The mean square radius and kinetic energy of the relative motion of two trapped electrons, for l = 0

One particle moves in the 3D continuum with H = −½∇² + V, where V = 1/r + r²/2. Its lowest state with angular momentum l = 0 is ψ, with energy E₀. Enclose the mean square radius ⟨r²⟩ and the kinetic energy ⟨T⟩, using trial functions that are exp(−κr) times a polynomial of n terms. Bounds are rounded outwards. Widths are taken from the printed bounds; other table entries, intermediate steps and diagnostics use unrounded values.

The bound τ is rounded up, except where it multiplies another number. The table's energies E and the margin after “within” are rounded up too.

Dropping the repulsion leaves an oscillator, so the second l = 0 level is at least β = 7/2.

Take the radial trial function φ = (1 + 5r)g, with g = exp(−7r/4). Averages over the density g²r² are [rᵏ] = (k + 2)!/(2×(7/2)ᵏ). Hφ = hg, with h = −9/(4r) + 671/32 − 245r/32 + r²/2 + 5r³/2. The squared norm is 1 + 60/7 + 1200/49 = 1669/49, while [(1 + 5r)h] = −63/16 + 311/32 + 4665/56 − 3627/98 + 2400/343 + 72000/2401 = 6842597/76832 ≈ 89.0592 and [h²] ≈ 255.126. So E ≈ 2.6147, which before rounding leaves the variance σ² ≈ 0.65367. By Temple and Eckart, φ's angle to ψ has tan θ ≤ τ = σ/(β − E) = 0.80850/0.88532 ≈ 0.91323.

A small angle alone does not bound an unbounded A. But expanding ⟨ψ|A|φ⟩ about either state shows that their means differ by at most τ(Δ + Δ_ψ), where Δ and Δ_ψ are the standard deviations of A in φ and ψ. For A = r², φ has ⟨A⟩ = 179952/81781 ≈ 2.200 and ⟨A²⟩ ≈ 9.5284, so Δ = 2.165. The gap limits ψ's spread: Aψ's excited part has the energy ½⟨A′²⟩, so Δ_ψ² ≤ ⟨A′²⟩/(2(β − E)) = 2.259⟨r²⟩. The unknown X = ⟨r²⟩ then obeys X ≤ 4.177 + 1.373√X, so X ≤ 8.079. From below, A ≥ 0 is enough (Weinhold): ⟨A⟩ ≥ ⟨ψ|A|φ⟩²/2.200 ≥ (2.200 − 0.9132×2.165)²/(2.200(1 + τ²)) ≈ 0.01236.

Take A = T. As V ≥ 0, the kinetic energy obeys T ≤ H. The error δ = φ − ψ cos θ has ‖δ‖² ≤ τ²/(1 + τ²) = 0.455 and, by Temple, ⟨δ|H − E₀|δ⟩ = E − E₀ ≤ σ²/(β − E) = 0.7384. So ⟨δ|T|δ⟩ ≤ (0.738 + 0.455×2.615) ≈ 1.93. In φ, ⟨A⟩ = 28861/53408 ≈ 0.5404, and since √⟨A⟩ is a norm, cos θ √⟨A⟩ in ψ is within 1.39 of 0.7351. That gives [0.00, 8.27].

Each row takes the round κ with the least τ, in a range set by a numerical estimate of ⟨r⟩, with round coefficients up to n = 2 and Ritz vectors beyond, all evaluated in exact rationals. The times leave out the search:
n | κ | ms | E | σ | τ | ⟨r²⟩ in φ | in ψ | ⟨T⟩ in φ | in ψ
1 | 1 | 0.7 | 3.00000 | 2.09 | 4.19 | 3.000 | [0, 104] | 0.5000 | [0, 313]
2 | 7/4 | 0.6 | 2.61469 | 0.808 | 0.914 | 2.200 | [0.01, 8.08] | 0.5404 | [0.00, 8.27]
3 | 7/3 | 1 | 2.53561 | 0.440 | 0.456 | 2.222 | [0.68, 4.48] | 0.5281 | [0.00, 2.81]
4 | 3 | 2 | 2.50885 | 0.291 | 0.294 | 2.104 | [1.15, 3.35] | 0.5608 | [0.04, 1.79]
6 | 4 | 3 | 2.50116 | 0.104 | 0.105 | 2.062 | [1.73, 2.46] | 0.5750 | [0.317, 0.918]
8 | 3 | 5 | 2.50005 | 0.0235 | 0.0235 | 2.053 | [1.98, 2.14] | 0.5786 | [0.513, 0.648]
12 | 4 | 7 | 2.50001 | 0.00420 | 0.00420 | 2.053 | [2.040, 2.068] | 0.5788 | [0.566, 0.591]

The last intervals are 1.4% and 4.3% of their middles wide. Finite differences (uncertified) give ⟨r²⟩ = 2.053 and ⟨T⟩ = 0.5788, and the rest of the spectrum from 4.38, so β keeps 53% of the gap. The worked φ's true tan θ is 0.17, against 0.92. For ⟨r²⟩, the true Δ_ψ is 1.48, against the last row's bound of 2.04.